Bounds on the spin states of ions of spin 1/2 and 1 joined by a ligand at 120°

The cluster has five orbitals and seven electrons, with model parameters in eV:
- ion A: orbital d₁ at ε = −3; U = 5
- ligand L: orbitals x and y at ε = −8; U = 4, J = 0.8
- ion B: orbitals d₁ and d₂ at ε = −6.4; U = 5, J = 0.8
Each atom has Σ εᵢnᵢ + U Σ nᵢ↑nᵢ↓, plus Kanamori's (U − 5J/2)nᵢnⱼ − 2J Sᵢ·Sⱼ + J(c†ᵢ↑c†ᵢ↓cⱼ↓cⱼ↑ + h.c.) for each pair of its orbitals. The hopping −t Σσ (c†ᵢσ cⱼσ + h.c.) has t = 0.52 for A(d₁)–L(x); t = −0.52 for B(d₁)–L(x); t = 0.3 for A(d₁)–L(y) and B(d₁)–L(y).

E(S) is this finite model's lowest energy with total spin S, measured from −29.2 eV, the rounded minimum without hopping. Which spin is lowest, and how much of the Hilbert space does a proof need?

Bounds are rounded outwards (lower ones down, upper ones up, after a tiny safety margin that can shift even round values). Differences and percentages come from the printed numbers.

Write n(s) for an atom with n electrons and spin s. The atomic multiplets used below are
- A: 0(0) at 0; 1(1/2) at −3; 2(0) at −1
- L: 2(1) at −14.4; 2(0) at −12.8 and −11.2; 3(1/2) at −16; 4(0) at −16
- B: 1(1/2) at −6.4; 2(1) at −10.2; 2(0) at −8.6; 3(1/2) at −8.2

Sort the states of spin S into classes by the multiplet on each atom. If a state's parts have lengths xₖ, then ⟨H⟩ ≥ Σ fₖxₖ² − 2Σ τₖₗxₖxₗ, where fₖ is class k's atomic energy and τₖₗ, for l < k, is the norm of the hopping between two classes. So this comparison matrix's lowest eigenvalue bounds E(S) from below. H also conserves the parity of the electron count in each of {A(d₁), L(x), L(y), B(d₁)} and B(d₂), so each parity sector can have its own matrix, and E(S) is at least the least of their bounds. Numerically a lowest state lies in (even, odd) for S = 1/2 and 3/2. There the matrix has 10 classes for S = 1/2 and four classes for S = 3/2.

class | A L B | f | τ to earlier rows, S = 1/2 | τ to earlier rows, S = 3/2 | x² at the bound, S = 1/2 | true weight
1 | 1(1/2) 4(0) 2(1) | 0 | – | – | 0.819 | 0.868
2 | 1(1/2) 4(0) 2(0) | 1.6 | – | no such state | 0.011 | <10⁻⁵
3 | 1(1/2) 3(1/2) 3(1/2) | 2 | 0.600 to 1, 0.600 to 2 | 0.600 to 1 | 0.092 | 0.065
4 | 2(0) 3(1/2) 2(1) | 2 | 0.600 to 1 | 0.600 to 1 | 0.069 | 0.065
5 | 2(0) 3(1/2) 2(0) | 3.6 | 0.600 to 2 | no such state | 0.001 | 0.00002
6 | 0(0) 4(0) 3(1/2) | 5 | 0.849 to 3 | no such state | 0.002 | 0.0004
7 | 2(0) 2(1) 3(1/2) | 5.6 | 0.600 to 3, 0.300 to 4, 0.520 to 5 | 0.600 to 3, 0.600 to 4 | 0.002 | 0.0005
8 | 2(0) 4(0) 1(1/2) | 5.8 | 0.735 to 4, 0.424 to 5 | no such state | 0.001 | 0.0003
9 | 2(0) 2(0) 3(1/2) | 7.2 | 0.600 to 3, 0.520 to 4, 0.300 to 5 | no such state | 0.002 | 0.001
10 | 2(0) 2(0) 3(1/2) | 8.8 | 0.600 to 3, 0.520 to 4, 0.300 to 5 | no such state | 0.001 | 0.0002

With their entries unrounded, the matrices' lowest eigenvalues are at least −0.3751 and −0.3269. Next, keep all states below a cut in f. Alone they give an upper bound. Keeping their coupling to the rest, whose own block is replaced by floors from its comparison matrix, gives a lower bound. For S = 1/2 the cuts keep 1, 13, 26 and 37 of 40 states. The last row is a verified diagonalization, and the others took 0.1 s in all.

method | E(1/2) | E(3/2)
classes by charge alone | ≥ −0.5149 | ≥ −0.3297
classes by multiplet | ≥ −0.3989 | ≥ −0.3297
classes by multiplet and parity | ≥ −0.3751 | ≥ −0.3269
cut at 1 eV | [−0.376, 0.001] | [−0.327, 0.001]
cut at 3 eV | [−0.3293, −0.3117] | [−0.3232, −0.3117]
cut at 6 eV | [−0.3288, −0.3175] | [−0.3232, −0.3231]
cut at 10 eV | [−0.3288, −0.3287] | [−0.3232, −0.3231]
all states | [−0.32875, −0.32874] | [−0.32313, −0.32312]

For S = 1/2 the multiplet bound in the sector shown misses the last row's upper end by 0.04636 eV, or 14% of |E(1/2)|, which measures the gain from hopping. Making the true state's couplings between classes all negative changes nothing, so the slack comes from its parts not attaining the norms and floors. The ground state is a doublet, and the quartet is 5.61 to 5.63 meV higher. Given its upper bound, the rows down to classes by multiplet and parity already exclude the other spin shown.

With every hopping scaled, the bound by multiplet and parity and a numerical eigenvector give these brackets.

factor | E(1/2) | E(3/2) | width/|E(1/2)|
0.25 | [−0.02260, −0.02237] | [−0.02237, −0.02234] | 1.0%
0.5 | [−0.0912, −0.0877] | [−0.08765, −0.08732] | 4.0%
1.5 | [−0.860, −0.680] | [−0.672, −0.659] | 26%
2 | [−1.511, −1.110] | [−1.087, −1.058] | 36%